Limits on short-range order in an alloy on the compressed body-centred tetragonal lattice

The infinite compressed body-centred tetragonal lattice consists of the integer points (x, y, z) with all three coordinates even or all odd, with metric R² = 2x² + 2y² + z². A fraction θ of the sites hold solute atoms (n = 1), and the rest host atoms (n = 0). Each symmetry class of pairs has a mean P = ⟨nᵢnⱼ⟩ and a Warren–Cowley parameter α = (P − θ²)/(θ − θ²).

class | R² | example | pairs per site
1 | 4 | (0,0,0) to (0,0,2) | 1
2 | 5 | (0,0,0) to (1,1,1) | 4
4 | 12 | (0,0,0) to (2,0,2) | 4
5 | 13 | (0,0,0) to (1,1,3) | 4

Bound α₅ from both sides, over all arrangements with (θ, α₁, α₂, α₄) = (1/4, 0.4, −0.3, 0.8), (1/4, 0.35, −0.1, −0.15), (1/2, −0.35, −0.3, 0.5), (1/3, −0.3, −0.35, 0.15) or (1/6, −0.2, 0.15, 0.5).

An inequality that holds in every state of a small cluster can be averaged over all the cluster's symmetry images. That makes it a linear constraint on the moments (θ, P₁, P₂, P₄, P₅) in any configuration, periodic or not. Below, a, b, c, … are the values on a cluster's sites, in order, and brackets give the classes of their pairs. Coexisting domains of periodic structures attain any weighted mean of their moments.

For (1/4, 0.4, −0.3, 0.8), P = (1 + 3α)/16.
Trivially P₁ ≥ 0, so α₁ ≥ −1/3. Let I be the pure host, with moments (0, 0, 0, 0, 0). Let II be solute atoms only where z ≡ 0, 1 mod 5 (5-site cell, space group I4/mmm), with moments (2/5, 0, 1/5, 0, 0). The mixture (3/8) I + (5/8) II attains it.
On the pair a (0,0,0), b (0,0,2) [in class 1], L₁ = ⟨b(1−a)⟩ = θ − P₁ ≥ 0.
P₁ = θ − L₁ ≤ 1/4, so α₁ ≤ 1. Let III be the pure solute, with moments (1, 1, 1, 1, 1). The mixture (3/4) I + (1/4) III attains it.

Now fix α₁ = 0.4, so that P₁ = 11/80.
Trivially P₂ ≥ 0, so α₂ ≥ −1/3. Let IV be solute atoms only at (0,0,0), with periods (0,0,2), (2,2,0), (2,−2,0) (4-site cell, space group P4/mmm), with moments (1/4, 1/4, 0, 0, 0). Let V be solute atoms only where z ≡ 0 mod 3 (3-site cell, space group I4/mmm), with moments (1/3, 0, 0, 0, 1/3). The mixture (9/80) I + (11/20) IV + (27/80) V attains it.
On the triangle a (0,0,0), b (1,1,1), c (0,0,2) [ac in class 1; ab, bc in 2], the integer N = a−b+c has ⟨N⟩ = θ and ⟨N²⟩ = 3θ + 2P₁ − 4P₂, so N(N−1) ≥ 0 gives L₂ = θ + P₁ − 2P₂ ≥ 0.
P₂ = (θ + P₁ − L₂)/2 ≤ 31/160, so α₂ ≤ 7/10. Let VI be solute atoms only where x − z ≡ 0 mod 4 (2-site cell, space group C2/m), with moments (1/2, 0, 1/4, 1/4, 1/4). The mixture (51/80) I + (9/40) VI + (11/80) III attains it.

Now fix α₂ = −0.3, so that P₁ = 11/80 and P₂ = 1/160.
Trivially P₄ ≥ 0, so α₄ ≥ −1/3. Let VII be solute atoms only where x − y ≡ 0 mod 4 (2-site cell, space group Cmmm), with moments (1/2, 1/2, 1/4, 0, 1/4). The mixture (11/80) I + (1/2) IV + (27/80) V + (1/40) VII attains it.
On (0,0,0), (2,0,2) [in class 4], L₃ = ⟨b(1−a)⟩ = θ − P₄ ≥ 0.
P₄ = θ − L₃ ≤ 1/4, so α₄ ≤ 1. Let VIII be solute atoms only where x + y + z ≡ 0 mod 4 (4-site cell, space group I4/mmm), with moments (1/4, 0, 0, 1/4, 0). Let IX be solute atoms only where x + y + z ≡ 0, 1 mod 4 (4-site cell, space group I4₁/amd), with moments (1/2, 0, 1/4, 1/2, 1/4). Let X be solute atoms only where x ≡ 0 mod 2 (2-site cell, space group P4/mmm), with moments (1/2, 1/2, 0, 1/2, 0). The mixture (3/10) I + (2/5) VIII + (1/40) IX + (11/40) X attains it.

Now fix α₄ = 0.8, so that P₁ = 11/80, P₂ = 1/160 and P₄ = 17/80.
Trivially P₅ ≥ 0, so α₅ ≥ −1/3. Let XI be solute atoms only where z ≡ 0 mod 4 (4-site cell, space group P4/mmm), with moments (1/4, 0, 0, 0, 0). The mixture (47/160) I + (1/10) XI + (3/10) VIII + (1/32) II + (11/40) X attains it.
On (0,0,−2), (2,0,0), (1,1,1) [bc in 2; ab in 4; ac in 5], (b+c−a)(b+c−a−1) ≥ 0 gives L₄ = θ + P₂ − P₄ − P₅ ≥ 0.
P₅ = θ + P₂ − P₄ − L₄ ≤ 7/160, so α₅ ≤ −1/10. The mixture (27/80) I + (1/4) VIII + (9/80) V + (1/40) IX + (11/40) X attains it. These bounds on α₅ span 18% of a lone pair's range, −1/3 to 1. They rule out α₅ = 0.

For (1/4, 0.35, −0.1, −0.15), P = (1 + 3α)/16, so P₁ = 41/320, P₂ = 7/160 and P₄ = 11/320.
Trivially P₅ ≥ 0, so α₅ ≥ −1/3. Let XII be solute atoms only where z ≡ 0, 1, 2 mod 6 (6-site cell, space group P4/mmm), with moments (1/2, 1/6, 1/3, 1/6, 0). The mixture (5/32) I + (5/16) XI + (3/8) IV + (21/160) XII + (1/40) X attains it.
On (0,0,−2), (0,0,0), (1,1,1) [ab in 1; bc in 2; ac in 5], (b+c−a)(b+c−a−1) ≥ 0 gives L₅ = θ − P₁ + P₂ − P₅ ≥ 0.
P₅ = θ − P₁ + P₂ − L₅ ≤ 53/320, so α₅ ≤ 11/20. The mixture (117/320) I + (1/40) IV + (117/320) V + (11/160) X + (7/40) VII attains it. These bounds on α₅ span 66% of a lone pair's range, −1/3 to 1.

For (1/2, −0.35, −0.3, 0.5), P = (1 + α)/4, so P₁ = 13/80, P₂ = 7/40 and P₄ = 3/8.
On the sites of L₅, (a+b+c−1)(a+b+c−2) ≥ 0 gives L₆ = 1 − 3θ + P₁ + P₂ + P₅ ≥ 0.
P₅ = 3θ + L₆ − 1 − P₁ − P₂ ≥ 13/80, so α₅ ≥ −7/20. Let XIII be solute atoms only where z ≡ 0, 1 mod 4 (4-site cell, space group P4/nmm), with moments (1/2, 0, 1/4, 0, 1/4). The mixture (9/40) XIII + (17/40) IX + (3/80) XII + (5/16) X attains it.
P₅ = θ + P₂ − P₄ − L₄ ≤ 3/10, so α₅ ≤ 1/5. Let XIV be host atoms only where z ≡ 0 mod 3 (3-site cell, space group I4/mmm), with moments (2/3, 1/3, 1/3, 1/3, 2/3). The mixture (33/160) V + (17/40) IX + (3/16) X + (27/160) XIV + (1/80) III attains it. These bounds on α₅ span 28% of a lone pair's range, −1 to 1.

For (1/3, −0.3, −0.35, 0.15), P = (1 + 2α)/9, so P₁ = 2/45, P₂ = 1/30 and P₄ = 13/90.
On the parallelogram a (1,1,−1), b (0,0,0), c (1,1,1), d (0,0,2) [ac, bd in 1; ab, bc, cd in 2; ad in 5], N = a+b+c+d has ⟨N⟩ = 4θ and ⟨N²⟩ = 4θ + 4P₁ + 6P₂ + 2P₅, so (N−1)(N−2) ≥ 0 gives L₇ = 1 − 4θ + 2P₁ + 3P₂ + P₅ ≥ 0.
P₅ = 4θ + L₇ − 1 − 2P₁ − 3P₂ ≥ 13/90, so α₅ ≥ 3/20. The mixture (46/135) VIII + (37/90) V + (7/54) II + (4/135) IX + (4/45) X attains it.
P₅ = θ + P₂ − P₄ − L₄ ≤ 2/9, so α₅ ≤ 1/2. The mixture (7/90) I + (2/15) VIII + (17/30) V + (2/15) IX + (4/45) X attains it. These bounds on α₅ span 23% of a lone pair's range, −1/2 to 1. They rule out α₅ = 0.

For (1/6, −0.2, 0.15, 0.5), P = (1 + 5α)/36, so P₁ = 0, P₂ = 7/144 and P₄ = 7/72.
On a (0,0,0), b (2,0,0), c (1,1,1), d (0,0,2), e (1,−1,3), f (1,1,3), add these lines, whose means follow the arrows:
  c + d → 2θ
  ad + cf → 2P₁
  −(ac + cd + df) → −3P₂
  −(bd + ce) → −2P₄
  ae + be + bf → 3P₅
Over 2⁶ states the least sum is 0, so L₈ = 2θ + 2P₁ − 3P₂ − 2P₄ + 3P₅ ≥ 0.
P₅ = (3P₂ + 2P₄ + L₈ − 2θ − 2P₁)/3 ≥ 1/432, so α₅ ≥ −11/60. Let XV be solute atoms only where x − z ≡ 0 mod 3 (3-site cell, space group C2/m), with moments (1/3, 0, 1/6, 1/12, 0). The mixture (47/108) I + (5/18) VIII + (5/18) XV + (1/108) IX attains it.
P₅ = θ + P₂ − P₄ − L₄ ≤ 17/144, so α₅ ≤ 13/20. The mixture (43/72) I + (5/24) V + (7/36) IX attains it. These bounds on α₅ span 69% of a lone pair's range, −1/5 to 1.

The searches whose results were kept took 0.09 s, with candidate clusters and inequalities already listed.